Classical spins with Dzyaloshinskii–Moriya and single-ion terms on the checkerboard lattice, with J₁, D₁, J₂ and A

The infinite checkerboard lattice consists of the integer points (x, y) with x + y odd, with metric R² = x² + y². Only symmetries that also keep the grid of points with x and y both even count. Each site has a classical unit vector S in three dimensions, and each pair of class 1 has the energy J₁ S·S′ + D₁ n·(S×S′) and each pair of class 2 has the energy J₂ S·S′. For the separation (x, y) from S to S′, n is the shortest integer vector along (x, y, 0). Each site adds A S_z².

class | R² | example | pairs per site
1 | 2 | (1,0) to (0,1) | 2
2 | 4 | (−1,0) to (1,0) | 1

Bound the ground-state energy per site, E₀, for (J₁, D₁, J₂, A) = (−5, 1, −3, 1), (4, 1, 2, −3), (2, 4, −2, 3) and (−5, 6, −2, −3).

Decimal bounds are rounded outwards (lower ones down, upper ones up). Gaps come from the printed bounds.

The Luttinger–Tisza method relaxes |S| = 1 on every site to ⟨|S|²⟩ = 1 on average. The energy is then a quadratic form in Fourier modes, so E₀ ≥ min λ(k), where λ is the lowest eigenvalue of Λ = ½ Σ M e^(ik·r), summed over the separations r from one sublattice to another, with M the matrix of a bond S·MS′ (and twice the single-ion matrix at r = 0). Here k·r = ux + vy, and the sublattices are those of (0,1) and (1,0). The nonzero upper entries are
Λ(1x,1x) = Λ(1y,1y) = J₂ cos 2v
Λ(1x,2x) = Λ(1y,2y) = Λ(1z,2z) = 2J₁ cos u cos v
Λ(1x,2z) = −2D₁ i cos u sin v
Λ(1y,2z) = 2D₁ i sin u cos v
Λ(1z,1z) = J₂ cos 2v + A
Λ(1z,2x) = 2D₁ i cos u sin v
Λ(1z,2y) = −2D₁ i sin u cos v
Λ(2x,2x) = Λ(2y,2y) = J₂ cos 2u
Λ(2z,2z) = J₂ cos 2u + A

Symmetric points of the zone, with some exact eigenvalues, are:
k₁ = (0°, 0°): J₂ − 2J₁ (×2), J₂ + A − 2J₁, 2J₁ + J₂ (×2), 2J₁ + J₂ + A
k₂ = (90°, 0°): −J₂, J₂, and four more
k₃ = (90°, 90°): −J₂ (×4), A − J₂ (×2)

For (−5, 1, −3, 1), the largest singular value of M is √27 in class 1 and 3 in class 2, and the single-ion term is at least 0, so term by term E₀ ≥ −2·√27 − 3 ≥ −13.40.
In floating point, λ = −13, −3.5311, 3 at the symmetric points. The least found is −13, at k₁. A grid of N steps along each reciprocal period misses at most B(2π/N)²/8, where B sums bounds on Λ's second derivatives in those phases. With B = 13, the grids N = 8, 64, 8192 (refined only where needed, in interval arithmetic) each have the least λ = −13, and so prove E₀ ≥ −14.1, −13.016, −13.0001.
Parallel spins along (1,0,0) have energies per site, coupling by coupling, of (−10, 0, −3, 0) and E = −13. So −13.0001 ≤ E₀ ≤ −13. Relative to the size of the upper bound, the gaps were 3.1% (terms) and 0.00077% (Luttinger–Tisza, all from the grid and rounding).

For (4, 1, 2, −3), the largest singular value of M is √18 in class 1 and 2 in class 2, and the single-ion term is at least −3, so term by term E₀ ≥ −2·√18 − 2 − 3 ≥ −13.49.
Here λ = −9, −5.5311, −5 at the symmetric points. The least found is −9, at k₁. With B = 10, the grids N = 8, 64, 8192 each have the least λ = −9, and so prove E₀ ≥ −9.78, −9.013, −9.0001, in 0.1 s.
Collinear spins with periods (2,0), (0,2), pointing along [0,0,−1] at (1,0); [0,0,1] at (0,1), have energies (−8, 0, 2, −3) and E = −9. So −9.0001 ≤ E₀ ≤ −9. The gaps were 50% (terms) and 0.0011% (Luttinger–Tisza, all from the grid and rounding).

For (2, 4, −2, 3), the largest singular value of M is 6 in class 1 and 2 in class 2, and the single-ion term is at least 0, so term by term E₀ ≥ −2·6 − 2 = −14.
Here λ = −6, −7.2321, 2 at the symmetric points. The least found is −8.2986, at k = (51.9°, 0°). With B = 14, the grids N = 8, 64, 8192 have the least λ = −8.2459, −8.2968, −8.2986, and so prove E₀ ≥ −9.4, −8.314, −8.2987, in 0.1 s. The eigenvector there would need |S|² = (1.16, 0.84) on the sublattices.
Coplanar spins, optimized in the 22-site cell with periods (2,0), (0,22) (directions not listed), have energies (−2.5845, −5.9632, −0.8611, 1.2697) and E ≤ −8.1391. So −8.2987 ≤ E₀ ≤ −8.1391. The gaps were 72% (terms) and 2.0% (Luttinger–Tisza).

For (−5, 6, −2, −3), the largest singular value of M is √97 in class 1 and 2 in class 2, and the single-ion term is at least −3, so term by term E₀ ≥ −2·√97 − 2 − 3 ≥ −24.70.
Here λ = −15, −14, −1 at the symmetric points. The least found is −18.2324, at k = (42.8°, 0°). With B = 21, the grids N = 8, 64, 8192 have the least λ = −18.2209, −18.23165, −18.2324, and so prove E₀ ≥ −19.9, −18.257, −18.2325, in 0.1 s. The eigenvector there would need |S|² = (1.06, 0.94) on the sublattices.
Coplanar spins, optimized in the 34-site cell with periods (2,0), (0,34) (directions not listed), have energies (−7.35354, −8.04397, −1.09130, −1.65656) and E ≤ −18.1453. So −18.2325 ≤ E₀ ≤ −18.1453. The gaps were 36% (terms) and 0.48% (Luttinger–Tisza).